Quantum bond vibrations in a C₂₆H₁₄ skeleton with seven six-membered rings

In a Su–Schrieffer–Heeger model without Coulomb terms, 26 π electrons in all, each of spin ½, move on 26 carbon atoms, bonded along 1–2–3–4–5–6–7–8–9–10–11–12–13–14–15–16–17–12, 1–26–5, 3–22–21–10, 4–9, 6–23–24–25–26, 8–13, 11–18–19–20–21. The one-electron matrix h has −t on each of the 32 bonds, and each t is the coordinate of its own untruncated oscillator, with the potential (t − 1)²/κ and the quantum ω. In units of an unstrained bond's hopping, κ = 0.5 and ω = 0.1. Enclose the ground energy E, counted from the free oscillators' zero-point energy.

Bounds are rounded outwards (lower ones down, upper ones up), and both terms of a bond's energy are rounded so as to lower it. The tables' gaps come from the printed numbers.

At t = 1, det(x + h) = x²⁶ − 32x²⁴ + 446x²² − 3578x²⁰ + 18395x¹⁸ − 63847x¹⁶ + 153483x¹⁴ − 257795x¹² + 301021x¹⁰ − 239539x⁸ + 124752x⁶ − 39407x⁴ + 6460x² − 361. The occupied Hückel levels are −2.659, −2.325, −2.114, −1.795, −1.780, −1.444, −1.263, −1.228, −1.152, −0.927, −0.796, −0.741, −0.322, which before rounding give −37.095. A Lewis structure that doubles 1–2, 3–22, 4–9, 5–26, 6–23, 7–8, 10–21, 11–18, 12–17, 13–14, 15–16, 19–20, 24–25, at t = 1.5, gives E ≤ −13·2.5 = −32.5.

At any geometry the electrons' energy is at least −tr|X|, with X = h − μ, and tr|X| ≤ tr(A + XA⁻¹X)/2 for every matrix A > 0. That is quadratic in the t's, so H lies above a set of softened harmonic oscillators. For μ = 0 and a diagonal A, each atom adds −A/2. A bond gains −ct², with c the mean of 1/A on its two atoms, and its ground energy is −c/(1 − κc) + (ω/2)(√(1 − κc) − 1).
A = 2.1, as in McClelland's bound, gives E ≥ −26·1.05 − 32(0.625 + 0.0064) = −47.5048. Better, take A = 1.9 on the 14 atoms with two bonds and 2.3 on the twelve atoms with three bonds:
eight bonds of type 2–2: c = 10/19, 1 − κc = 14/19, energy −0.7143 − 0.0071
twelve bonds of type 2–3: c = 210/437, 1 − κc = 332/437, energy −0.6326 − 0.0065
twelve bonds of type 3–3: c = 10/23, 1 − κc = 18/23, energy −0.5556 − 0.0058
So E ≥ −(14·1.9 + 12·2.3)/2 − 8·0.7214 − 12·0.6391 − 12·0.5614 = −47.2772.

From above, relaxing the bonds to t = 1 + κp, with p the bond order, moves the levels to −3.38, −2.98, −2.74, −2.33, −2.32, −1.87, −1.63, −1.60, −1.49, −1.20, −1.07, −0.98, −0.47, at an elastic cost of 5.518. From the unrounded levels, that determinant gives E ≤ −42.597, and mixing in states with one phonon and one electron–hole pair gives E ≤ −42.675 (60 ms). The unrounded levels' HOMO–LUMO gap goes from 0.644 to 0.944. The tables give upper minus lower bound relative to the upper bound's gain over Hückel, here 5.580. The choice A = |X|, with μ at the Fermi level, makes the inequality exact at one geometry. At the relaxed one its diagonal is 1.71, 1.71, 2.05, 2.00, 2.00, 2.06, 1.62, 2.01, 1.99, 1.99, 2.01, 2.01, 2.01, 1.73, 1.77, 1.77, 1.73, 1.68, 1.78, 1.67, 2.07, 1.60, 1.67, 1.78, 1.67, 2.04. The first two rows are worked above, and each later bound is a separate certificate with a full matrix A.
A | E ≥ | gap
a number | −47.5048 | 87%
by number of bonds | −47.2772 | 82%
|X| with every t ≈ 1.29 | −42.977 | 5.4%
|X| at the relaxed geometry | −42.907 | 4.2%
optimized (20 ms) | −42.903 | 4.1%

At the relaxed geometry the comparison potential touches the true one and is convex, so for classical nuclei that geometry is the global minimum (to 10⁻⁶ in energy). The optimized A leaves frequencies of 0.72 to 0.89 times ω. Against the determinant it loses 0.306, 1.2% of that in the potential's minimum and 98.8% in zero-point energy, while the phonon admixture gains 0.078. Uncertified:
bonds | Hückel p | relaxed t | mean t in the lower bound
1–2 | 0.78 | 1.41 | 1.40
1–26, 2–3 | 0.49 | 1.23 | 1.23
3–4 | 0.49 | 1.24 | 1.24
3–22 | 0.64 | 1.33 | 1.33
4–5 | 0.54 | 1.27 | 1.27
4–9 | 0.55 | 1.28 | 1.28
5–6, 10–21 | 0.51 | 1.26 | 1.26
5–26 | 0.52 | 1.26 | 1.26
6–7 | 0.55 | 1.27 | 1.27
6–23 | 0.57 | 1.28 | 1.28
7–8 | 0.67 | 1.35 | 1.34
8–9 | 0.50 | 1.24 | 1.24
8–13, 11–12 | 0.42 | 1.19 | 1.20
9–10 | 0.53 | 1.26 | 1.26
10–11 | 0.53 | 1.27 | 1.26
11–18 | 0.63 | 1.33 | 1.32
12–13 | 0.56 | 1.29 | 1.29
12–17, 13–14 | 0.61 | 1.31 | 1.30
14–15, 16–17 | 0.69 | 1.34 | 1.34
15–16 | 0.64 | 1.32 | 1.32
18–19 | 0.64 | 1.31 | 1.31
19–20 | 0.70 | 1.36 | 1.35
20–21 | 0.56 | 1.28 | 1.27
21–22 | 0.56 | 1.28 | 1.28
23–24 | 0.69 | 1.35 | 1.34
24–25 | 0.65 | 1.32 | 1.32
25–26 | 0.60 | 1.31 | 1.31

one change | range of relaxed t | E ≥, relaxed A | E ≥, optimized A | E ≤ | gap
ω = 0.03 | as above | −42.690 | −42.690 | −42.621 | 1.2%
ω = 0.3 | as above | −43.525 | −43.494 | −42.810 | 12%
ω = 0.5 | as above | −44.144 | −44.065 | −42.922 | 20%
ω = 1 | as above | −45.690 | −45.420 | −43.144 | 38%
κ = 0.1 | 1.04 to 1.08 | −38.264 | −38.264 | −38.212 | 4.7%
κ = 0.2 | 1.08 to 1.16 | −39.429 | −39.428 | −39.328 | 4.5%
κ = 0.3 | 1.12 to 1.24 | −40.591 | −40.589 | −40.444 | 4.3%
κ = 1.2 | 1.41 to 2.03 | −50.972 | −50.961 | −50.498 | 3.5%
κ = 1.5 | 1.49 to 2.31 | −54.425 | −54.410 | −53.864 | 3.3%